11 repelling beads joined by 10 springs into a tree

Classical beads a to k move in three dimensions. Each of the springs ab, bc, cd, cj, ck, de, ef, eh, ei, fg has the energy r²/2, and each of the 55 pairs of beads adds 1/r, r being their distance. Springs can cross. Enclose the lowest energy E₀.

Bounds are rounded outwards (lower ones down, upper ones up), the best c down, and energies in other dimensions up. Unless stated otherwise, gaps come from the printed bounds.

For any w > 0, 1/r ≥ m(w) − wr²/2 with m = (3/2)w^(1/3), and equality at w = 1/r³. Giving each pair a weight w leaves Σ m(w) plus a quadratic form in the positions, with the matrix Ω = L − L(w), where L is the springs' graph Laplacian and L(w) that of the weights. So Ω ⪰ 0 proves E₀ ≥ Σ m(w).

Equal weights. The degrees are 1, 2, 4, 2, 4, 2, 1, 1, 1, 1, 1, and det(λ − L) = λ(λ − 1)²(λ⁴ − 8λ³ + 17λ² − 9λ + 1)(λ⁴ − 10λ³ + 31λ² − 35λ + 11). Its lowest nonzero root, 0.1514, must cover the eigenvalue 11w of L(w), so w = 0.01376 (rounded down) and E₀ ≥ 19.76.

Paths. There are 10, 15, 12, 11, 6, 1 pairs at graph distances D = 1, 2, 3, 4, 5, 6. Try w = c/D³. By Cauchy–Schwarz a pair's r² is at most D times the sum of r² along a shortest path, so it loads each spring there by c/D², shared equally among such paths. The loads, divided by c, are
cd de: 1 + 4/4 + 7/9 + 11/16 + 6/25 + 1/36 = 3.7331
bc ef: 1 + 4/4 + 4/9 + 4/16 + 4/25 + 1/36 = 2.8822
cj ck eh ei: 1 + 3/4 + 2/9 + 3/16 + 1/25 = 2.1997
ab fg: 1 + 1/4 + 3/9 + 1/16 + 3/25 + 1/36 = 1.7936
Loads up to 1 keep Ω ⪰ 0, so c ≈ 0.2679. The unrounded c gives m ≈ 0.9669, 0.4835, 0.3223, 0.2417, 0.1934, 0.1612 and E₀ ≥ 24.76. Testing Ω directly allows c = 0.3502, for 27.08.

Free weights. E is convex in the Gram matrix of the beads, so its minimum in 10 dimensions is easy to find, and its unrounded distances give the best w, here rounded down.
pairs | D | r | w | m | r in 3D
ab fg | 1 | 1.191 | 0.592 | 1.2595 | 1.19
bc ef | 1 | 1.520 | 0.284 | 0.9860 | 1.52
cd de | 1 | 1.728 | 0.193 | 0.8668 | 1.73
cj ck eh ei | 1 | 1.272 | 0.486 | 1.1793 | 1.27
ac eg | 2 | 2.710 | 0.0502 | 0.5533 | 2.71
bd df | 2 | 2.992 | 0.0373 | 0.5012 | 3.00
bj bk fh fi | 2 | 2.107 | 0.106 | 0.7099 | 2.10
ce | 2 | 3.456 | 0.0242 | 0.4339 | 3.46
dh di dj dk | 2 | 2.482 | 0.0654 | 0.6043 | 2.48
hi jk | 2 | 1.966 | 0.131 | 0.7618 | 1.96
ad dg | 3 | 4.126 | 0.0142 | 0.3632 | 4.13
aj ak gh gi | 3 | 3.123 | 0.0328 | 0.4802 | 3.12
be cf | 3 | 4.650 | 0.00994 | 0.3225 | 4.65
ch ci ej ek | 3 | 4.079 | 0.0147 | 0.3674 | 4.09
ae cg | 4 | 5.725 | 0.00532 | 0.2619 | 5.73
bf | 4 | 5.859 | 0.00497 | 0.2560 | 5.99
bh bi fj fk | 4 | 5.178 | 0.0072 | 0.2896 | 5.09
hj hk ij ik | 4 | 4.689 | 0.0097 | 0.3199 | 4.56–4.96
af bg | 5 | 6.923 | 0.00301 | 0.2166 | 7.12
ah ai gj gk | 5 | 6.199 | 0.00419 | 0.2418 | 6.06
ag | 6 | 7.970 | 0.00197 | 0.1880 | 8.26
Ω has the diagonal 0.259, 0.842, 2.432, 1.249, 2.432, 0.842, 0.259, 0.133, 0.133, 0.133, 0.133, and exact elimination finds only the positive pivots 0.259, 0.200, 0.398, 0.264, 0.632, 0.447, 0.001, 0.001, 0.0004, 0.001. So E₀ ≥ 29.833. Weights of 14 digits (0.01 s) give 29.8527, and with the best of 150 descents in 3D,
29.8527 ≤ E₀ ≤ 29.8570.

Relative to the upper bound, the gap is 34% with equal weights, 17% with paths, 9.3% with the best c and 0.014% with free weights. The relaxed optimum spans 5 dimensions (numerically), with Σx² = 69.7, 5.28, 3.52, 1.93, 1.93 along its principal axes. The trial has Σx² = 71.0, 7.93, 3.86. Of the gap, from unrounded values, 0.2% is the quadratic form Ω, and the tangents lose 99.8%, led by the rows of hj (61.8%), ah (11.4%) and bh (8.9%). The best energies found in 1D (33.9089) and in 2D (30.0875) obey the same bound.